Weighted Anderson clusters for the spin-3/2 Heisenberg sawtooth chain

Each cell n ∈ ℤ has spins aₙ and bₙ of length 3/2 (ħ = 1), and

H = Σₙ [aₙ·bₙ + bₙ·aₙ₊₁ − 0.5 aₙ·aₙ₊₁].

Bound the ground-state energy per cell, e, by sharing each coupling among its copies in a finite cluster, equally and then optimally.

Gaps and percentage ranges come from the printed, rounded bounds, and the ranges are rounded outwards (lower ends down, upper ends up).

If the translates of K add up to H, then e is at least K's lowest level. All bounds are verified and rounded outwards. On the consecutive sites a₁, b₁, a₂, equal shares give

K = a₁·b₁ + b₁·a₂ − (1/2) a₁·a₂.

For total spin 3/2, with a₁ + b₁ of length 0, 1, 2 or 3, the matrix is [[−15/4, 15√3/8, 0, 0], [15√3/8, −3, 3√15/5, 0], [0, 3√15/5, −3/2, 9√35/40], [0, 0, 9√35/40, 3/4]]. The sectors of K begin at −4.125 for total spin ½ (2 multiplets), −7.125 for 3/2 (4), −4.625 for 5/2 (3), −1.125 for 7/2 (2) and 3.375 for 9/2 (1). So e ≥ −7.125.

On the consecutive sites a₁, b₁, a₂, b₂, a₃ (written a₁…a₃), equal shares give

K = (1/2) (a₁·b₁ + a₂·b₂ + b₁·a₂ + b₂·a₃) − (1/4) (a₁·a₂ + a₂·a₃).

The lowest sectors of K begin at −6.080 for total spin ½ (20 multiplets), −6.9221 for 3/2 (34), −6.059 for 5/2 (36) and −4.871 for 7/2 (30). So e ≥ −6.923.

The lowest multiplet has ⟨a₁·b₁⟩ = −3.11 and ⟨a₂·b₂⟩ = −2.74; ⟨b₁·a₂⟩ = −2.74 and ⟨b₂·a₃⟩ = −3.11. To first order, moving part of a positive coupling to a copy with a higher mean raises the level. Optimizing and rounding gives

K = 0.25 a₁·b₁ + 0.75 a₂·b₂ + 0.75 b₁·a₂ + 0.25 b₂·a₃ − 0.25 a₁·a₂ − 0.25 a₂·a₃.

The lowest sectors of K begin at −6.257 for total spin ½, −6.8455 for 3/2, −6.223 for 5/2 and −5.325 for 7/2. So e ≥ −6.846. This cluster's −6.844 in the table below uses the shares before rounding.

Matrix-product states of bond dimension χ give e ≤ −6.427 (χ = 2), −6.565 (χ = 4), −6.619 (χ = 8), −6.629 (χ = 16) and −6.632 (χ = 32 to 48). For 6 of the 9 clusters tried, picked by their results, the table has the lower bound with equal shares, that level's total spin, and the bound with optimized shares. A gap is the distance to −6.632 as a fraction of |e| ≈ 6.632.

cluster | spins | states | equal shares | total spin | gap | optimized | gap | time
a₁b₁a₂ | 3 | 64 | −7.125 | 3/2 | 7.4% | −7.125 | 7.4% | 0.01 s
a₁…b₂ | 4 | 256 | −7.125 | 0 | 7.4% | −7.125 | 7.4% | 0.01 s
a₁…a₃ | 5 | 1024 | −6.923 | 3/2 | 4.4% | −6.844 | 3.2% | 0.03 s
a₁…b₃ | 6 | 4096 | −6.908 | 0 | 4.2% | −6.844 | 3.2% | 0.1 s
a₁…a₄ | 7 | 16384 | −6.838 | 3/2 | 3.1% | −6.749 | 1.8% | 0.3 s
b₁…b₄ | 7 | 16384 | −6.782 | 3/2 | 2.3% | −6.751 | 1.8% | 0.2 s

So −6.749 ≤ e ≤ −6.632. The lower bound comes from the row a₁…a₄, whose shares are listed below. On a₁…b₃ optimizing gains 0.064. With the rest kept equal, reweighting aₙ·bₙ and bₙ·aₙ₊₁ alone recovers over 99.9% of the unrounded gain; aₙ·aₙ₊₁ alone, 40% (separate gains need not add up).

On a₁…a₄, the rounded shares below, listed from left to right, prove e ≥ −6.749. At the optimum, some state of the lowest level gives all copies of a term one mean. The means are uncertified.

term | copies' means at equal shares | new shares | common mean at the optimum | trial state
aₙ·bₙ | −3.13, −2.82, −2.72 | 0.1, 0.52, 0.38 | −2.853 | −2.813
bₙ·aₙ₊₁ | −2.72, −2.82, −3.13 | 0.38, 0.52, 0.1 | −2.853 | −2.813
aₙ·aₙ₊₁ | 2.15, 2.04, 2.15 | −0.14, −0.22, −0.14 | 2.084 | 2.014

The classical energy is −5.625, so fluctuations deepen it by 17.9 to 20.0%. Linear spin-wave theory gives −6.5642, above [−6.749, −6.632].

With coupling J on aₙ·aₙ₊₁, the cluster a₁…a₃ has these rounded best shares. The upper bounds use χ ≤ 16.

J | equal-share bound | shares of aₙ·bₙ | bₙ·aₙ₊₁ | aₙ·aₙ₊₁ | e ≥ | e ≤
−0.25 | −6.388 | 0.25, 0.75 | 0.75, 0.25 | −0.125, −0.125 | −6.320 | −6.133
−0.75 | −7.462 | 0.25, 0.75 | 0.75, 0.25 | −0.375, −0.375 | −7.382 | −7.137
−1 | −8.006 | 0.25, 0.75 | 0.75, 0.25 | −0.5, −0.5 | −7.924 | −7.654
−1.5 | −9.100 | 0.25, 0.75 | 0.75, 0.25 | −0.75, −0.75 | −9.019 | −8.707